Bottom of the lowest band, from local energies, in a base-centred orthorhombic lattice with space group Cmmm

A particle in the infinite continuum has H = −∇² + V, where

V = −0.3 C₁ + 0.3 C₂
C₁ = cos z
C₂ = cos x cos y cos z

The coordinates are the phases bᵢ·r of the conventional cell's reciprocal basis, so ∇² = ∂x² + 1.5∂y² + 0.5∂z², with energies in units of ħ²b₁²/2m. Reciprocal vectors G = (h, j, l) have integer entries with h + j even, and |G|² = h² + 1.5j² + 0.5l². Bound the least energy E₀, which is measured from V's mean.

Bounds are rounded outwards (lower ones down, upper ones up). Percentages come from the printed numbers.

Term by term, V ≥ v = −(0.3×1 + 0.3×1) = −0.6. To improve on E₀ ≥ −0.6, write H = (∇ + ∇S)†·(∇ + ∇S) + ε, with S real and periodic. Here ε = V + ∇²S − |∇S|² is the local energy of exp(−S). The first term is nonnegative and annihilates exp(−S), so min ε ≤ E₀ ≤ max ε (Barta).

Build S from C₁ and C₂. Each symmetrized wave C below has −∇²C = tC, so its coefficient in ∇Cᵢ·∇Cⱼ is that in CᵢCⱼ times (tᵢ + tⱼ − t)/2.

wave | t | size at most
C₁ | 0.5 | 1
C₂ | 3 | 1
C₃ = cos 2z | 2 | 1
C₄ = cos x cos y | 2.5 | 1
C₅ = cos 2x | 4 | 1
C₆ = cos x cos y cos 2z | 4.5 | 1
C₇ = cos 2x cos 2z | 6 | 1
C₈ = cos 2y | 6 | 1
C₉ = cos 2y cos 2z | 8 | 1
C₁₀ = cos 2x cos 2y | 10 | 1
C₁₁ = cos 2x cos 2y cos 2z | 12 | 1

C₁² = 1/2 + (1/2) C₃, so |∇C₁|² = 1/4 − (1/4) C₃
C₁C₂ = (1/2) C₄ + (1/2) C₆, so ∇C₁·∇C₂ = (1/4) C₄ − (1/4) C₆
C₂² = 1/8 + (1/8) C₃ + (1/8) C₅ + (1/8) C₇ + (1/8) C₈ + (1/8) C₉ + (1/8) C₁₀ + (1/8) C₁₁, so |∇C₂|² = 3/8 + (1/4) C₃ + (1/8) C₅ − (1/8) C₉ − (1/4) C₁₀ − (3/8) C₁₁

For S = s₁C₁ + s₂C₂, ε has mean −0.25 s₁² − 0.375 s₂², and its terms include C₁ times −0.3 − 0.5 s₁ and C₂ times 0.3 − 3 s₂.

The coefficients −0.6 and 0.1 would make ∇²S cancel V. Tuned for a term-by-term estimate, S = −0.4 C₁ + 0.1 C₂ gives
ε = −0.04375 − 0.1 C₁ + 0.0375 C₃ + 0.02 C₄ − 0.00125 C₅ − 0.02 C₆ + 0.00125 C₉ + 0.0025 C₁₀ + 0.00375 C₁₁.
The waves add up to at most 0.18625 in size, so E₀ ≥ −0.2300.

Tuned for the true minimum, S = −0.37 C₁ + 0.1 C₂ gives
ε = −0.037975 − 0.115 C₁ + 0.031725 C₃ + 0.0185 C₄ − 0.00125 C₅ − 0.0185 C₆ + 0.00125 C₉ + 0.0025 C₁₀ + 0.00375 C₁₁.
At (0, π/2, 0), ε ≈ −0.1300, and subdivision proves −0.1404 ≤ ε ≤ 0.116 everywhere.

Since min ε is concave in S, it can be maximized numerically, and then proved by subdivision. The listed waves join S in order of their terms' sizes in the last ε above. The shortfall is measured from the upper end of −0.0834848 ≤ E₀ ≤ −0.0834847, which Ritz's method and a Schur complement give in 728 fully symmetric functions (the ground state is positive, so it has that symmetry).

waves in S | rounded coefficients of C₁, C₂ | E₀ ≥ | relative shortfall | time
C₁ and C₂ | −0.37, 0.11 | −0.1348 | 61% | 55 ms
+ C₃, C₄ | −0.50, 0.087 | −0.1004 | 20% | 0.1 s
+ C₆, C₁₀, C₁₁ | −0.51, 0.094 | −0.0931 | 12% | 1.2 s
+ C₅, C₇, C₈, C₉ | −0.51, 0.095 | −0.0918 | 10% | 0.7 s
+ 11 more from the previous row's ε | −0.56, 0.097 | −0.08414 | 0.78% | 0.95 s
+ 22 more from the previous row's ε | −0.56, 0.098 | −0.083499 | 0.017% | 2.5 s

The dual of the first row minimizes the energy over densities subject only to the uncertainty relation ⟨−∇²⟩ ≥ (1/16) ⟨C₁⟩²/⟨1/4 − (1/4) C₃⟩ and those for other mixtures of C₁ and C₂. These means are uncertified:

mean of | relaxed density | ground state
C₁ | 0.57 | 0.47
C₂ | −0.11 | −0.03
−∇² | 0.072 | 0.067

Second-order perturbation theory gives −0.3²×(1/2)/0.5 − 0.3²×(1/8)/3 ≈ −0.09375, which is provably too low, by about 12% of |E₀|.